Adsorption–desorption dynamics of a lattice gas with excluded distances

Each site of an infinite chain is empty (0) or holds a particle (1). There may be no pair of particles at distance 3. A configuration's weight has a factor 1/3 for each particle, 3 for each pair of particles at distance 1 and 3 for each pair of particles at distance 2. A particle leaves at rate 1, and an empty site fills at the rate new weight/old weight. Bound the generator's gap Δ in equilibrium.

All bounds are rounded outwards (lower ones down, upper ones up). The percentage width comes from the printed bounds, as does the percentage after “at least”, which is rounded down.

Minus the generator is H = Σhᵢ, where hᵢ flips site i (the dot), and is a projector times the sum g of its two rates:
context | 0 → 1 | 1 → 0 | g
000·000 | 1/3 | 1 | 4/3
000·010 000·100 001·000 010·000 | 1 | 1 | 2
000·110 001·100 010·010 011·000 | 3 | 1 | 4
Elsewhere its value is forced.
The moves connect all fillings of 4 or more sites, so only constants are invariant.

Path coupling gives Δ ≥ κ if a one-site difference between two copies always heals faster, by κ, than it spreads. It spreads to a neighbour at the difference of that neighbour's two flip rates. The worst contexts, one for each net rate:
context | healing rate | spreading rates at offsets −3,−2,−1,1,2,3 | net
000001·000001 | 2 | 1, 2, 0, 2, 0, 0 | −3
000000·000100 | 4/3 | 1/3, 2/3, 2/3, 0, 2, 1 | −10/3
001000·000101 | 4/3 | 1, 2, 0, 0, 2, 0 | −11/3
000001·000010 | 2 | 1, 2, 0, 2, 0, 1 | −4
001000·000100 | 4/3 | 1, 2, 0, 0, 2, 1 | −14/3
So it fails.

On 2 free sites (in parentheses) between fixed ones, the nonzero blocks of H are
000(00,01,10,11)000: [[2,−1,−1,0], [−3,6,0,−3], [−3,0,6,−3], [0,−3,−3,6]]/3, characteristic polynomial x(x − 2)(3x² − 14x + 12), eigenvalues 0, (7 − √13)/3, 2, (7 + √13)/3
000(00,10)001 (and 1 more with this spectrum): [[1,−1], [−3,3]]/3, eigenvalues 0, 4/3
000(00,01)010 (and 7 more with this spectrum): [[1,−1], [−1,1]], eigenvalues 0, 2
000(00,01,10,11)100 (and 1 more with this spectrum): [[2,−1,−1,0], [−1,4,0,−3], [−1,0,4,−3], [0,−1,−1,2]], eigenvalues 0, 2, 4, 6
000(00,01)110 (and 7 more with this spectrum): [[3,−3], [−1,1]], eigenvalues 0, 4

On 3 free sites, the slowest blocks of H are
000(000,001,010,011,100,101,110,111)000: [[3,−1,−1,0,−1,0,0,0], [−3,9,0,−3,0,−3,0,0], [−3,0,9,−3,0,0,−3,0], [0,−3,−3,15,0,0,0,−9], [−3,0,0,0,9,−3,−3,0], [0,−3,0,0,−3,15,0,−9], [0,0,−3,0,−3,0,15,−9], [0,0,0,−3,0,−3,−3,9]]/3, characteristic polynomial x(x² − 8x + 14)²(x³ − 12x² + 36x − 24), eigenvalues 0, 0.936, 4 − √2 (×2), 3.31, 4 + √2 (×2), …
000(000,010,100,110)001 (and 1 more with this spectrum): [[2,−1,−1,0], [−3,6,0,−3], [−3,0,6,−3], [0,−3,−3,6]]/3, characteristic polynomial x(x − 2)(3x² − 14x + 12), eigenvalues 0, (7 − √13)/3, 2, (7 + √13)/3
000(000,001,100,101)010 (and 1 more with this spectrum): [[4,−3,−1,0], [−3,6,0,−3], [−3,0,12,−9], [0,−3,−3,6]]/3, characteristic polynomial x(3x³ − 28x² + 76x − 60), eigenvalues 0, 1.42, 2.71, 5.20
000(000,100)011 (and 2 more with this spectrum): [[1,−1], [−3,3]]/3, eigenvalues 0, 4/3

The transfer matrix on 000, 001, 010, 011, 100, 101, 110, 111 is [[3,1,0,0,0,0,0,0], [0,0,3,3,0,0,0,0], [0,0,0,0,3,3,0,0], [0,0,0,0,0,0,3,9], [3,0,0,0,0,0,0,0], [0,0,3,0,0,0,0,0], [0,0,0,0,3,0,0,0], [0,0,0,0,0,0,3,0]]/3. From 3x⁸ − 3x⁷ − 3x⁶ + 3x⁵ − x⁴ − x³ − 3x² + x + 3 = 0 its top eigenvalue is 1.446, with left vector (1, 0.2305, 0.3056, 0.1594, 0.4459, 0.2114, 0.3391, 0.3308) and right (1, 1.338, 0.9169, 1.017, 0.6916, 0.6342, 0.4783, 0.3308). Unrounded, these give P(0000) = 0.2806, P(0001) = 0.1251, P(0010) = 0.0593, P(0011) = 0.0658, P(0100) = 0.0593, P(0101) = 0.0544, P(0110) = 0.0214, P(0111) = 0.0444, P(1000) = 0.1251, P(1010) = 0.0544, P(1100) = 0.0658, P(1110) = 0.0444.

Upper bounds. A test function Σₓe^(ikx)uₓ gives Δ ≤ f/S, its Dirichlet form over its variance, per site. Below, [w] is 1 where the string w occurs and 0 elsewhere. For u = [0] at k = π/3, f sums probability × rate × |change|² over one direction of each move that contributes: (1→0) 0.2897 × 1 × 1. S is the Fourier sum of the covariances at all distances, and both come from unrounded values. The best few distinct bounds from each length of string, with k the best multiple of π/2 or π/3 for each u:
u | mean | covariance at distance 0, 1, … | k | S | f | Δ ≤
[0] | 0.710 | 0.206, 0.0263, 0.0149 | π/3 | 0.47028 | 0.28970 | 0.617
[00] | 0.531 | 0.249, 0.124, −0.00117 | π/3 | 0.612 | 0.473 | 0.773
[01] | 0.179 | 0.147, −0.0322, 0.0222 | π | 0.469 | 0.421 | 0.898
[000] | 0.406 | 0.241, 0.116, 0.0295 | π/3 | 0.410 | 0.452 | 1.11
[010] | 0.114 | 0.101, −0.0129, 0.0415 | π | 0.365 | 0.334 | 0.916
[0001] | 0.125 | 0.109, −0.0157, −0.0157, −0.0157 | π/3 | 0.1806 | 0.2079 | 1.16
Optimizing u on 4, 5, 6, 7, 9 sites (4, 6, 9, 18, 50 parameters, 0.1 s) gives Δ ≤ 0.532, 0.527, 0.517, 0.479, 0.477 at k = 7π/24.

Lower bounds. Let εₘ be the least nonzero level of m consecutive terms with the worst fixed boundary. Terms more than 3 apart commute, so their products are ≥ 0, and ‖h‖ ≤ 4. Squaring the block and adding its translates, as Knabe did, then gives Δ ≥ (mεₘ − 3² × 4)/(m − 3), which no length below makes positive. More flexibly, a semidefinite program makes Σᵢⱼhᵢhⱼ/(m − |i − j|) − γΣhᵢ/m + Y⊗1 − 1⊗Y ≥ 0 on the block, where Y acts on the excited states of m − 1 terms, within each class of strings that they connect. Over all translates Y cancels and only distant products are missing, so H² ≥ γH and Δ ≥ γ.
m | largest matrix | εₘ ≥ | that boundary | unknowns in Y | γ | seconds
4 | 12 | 0.9358 | 000…001 | 109 | fails (≈ −1.1) | 0.09
5 | 18 | 0.8014 | 001…100 | 341 | fails (≈ −0.77) | 0.2
6 | 27 | 0.6698 | 000…000 | 974 | fails (≈ −0.46) | 0.7
7 | 45 | 0.6602 | 000…000 | 2660 | 0.313 | 6
8 | 75 | 0.6602 | 000…001 | 7198 | 0.354 | 65
9 | 125 | 0.5978 | 000…000 | – | not run | 0.1

What mattered at m = 7. Each version of that inequality is limited by a worst block state (uncertified), whose products at distance 0, 1, … add up to about the best γ, in units of its energy. With Y = 0 it has 20.9, 1.5, ≈0, 55.2, ≈0, 1.5, 20.9% of its energy on successive terms (averaged over degenerate states), whereas Y forces equal shares.
version | % of its energy in the leading contexts | products by distance | γ
Y = 0 | 001·100: 32, 010·010: 28, 000·010: 13, 010·000: 13, the rest: 14 | 3.176, 0.025, −0.247, −3.607, 0.003, 0.084, ≈0 | none
no products beyond distance 3 | 001·100: 14, 010·010: 13, 000·110: 12, 011·000: 12, the rest: 49 | 2.957, −0.058, −0.076, −3.356 | none
full | 000·000: 16, 000·110: 12, 011·000: 12, 001·100: 11, the rest: 49 | 2.790, −0.254, −0.012, −2.394, 0.026, 0.032, 0.126 | 0.313

So 0.354 ≤ Δ ≤ 0.477, a width of 26% of the upper bound. The level ε₉ exceeds Δ by at least 25%.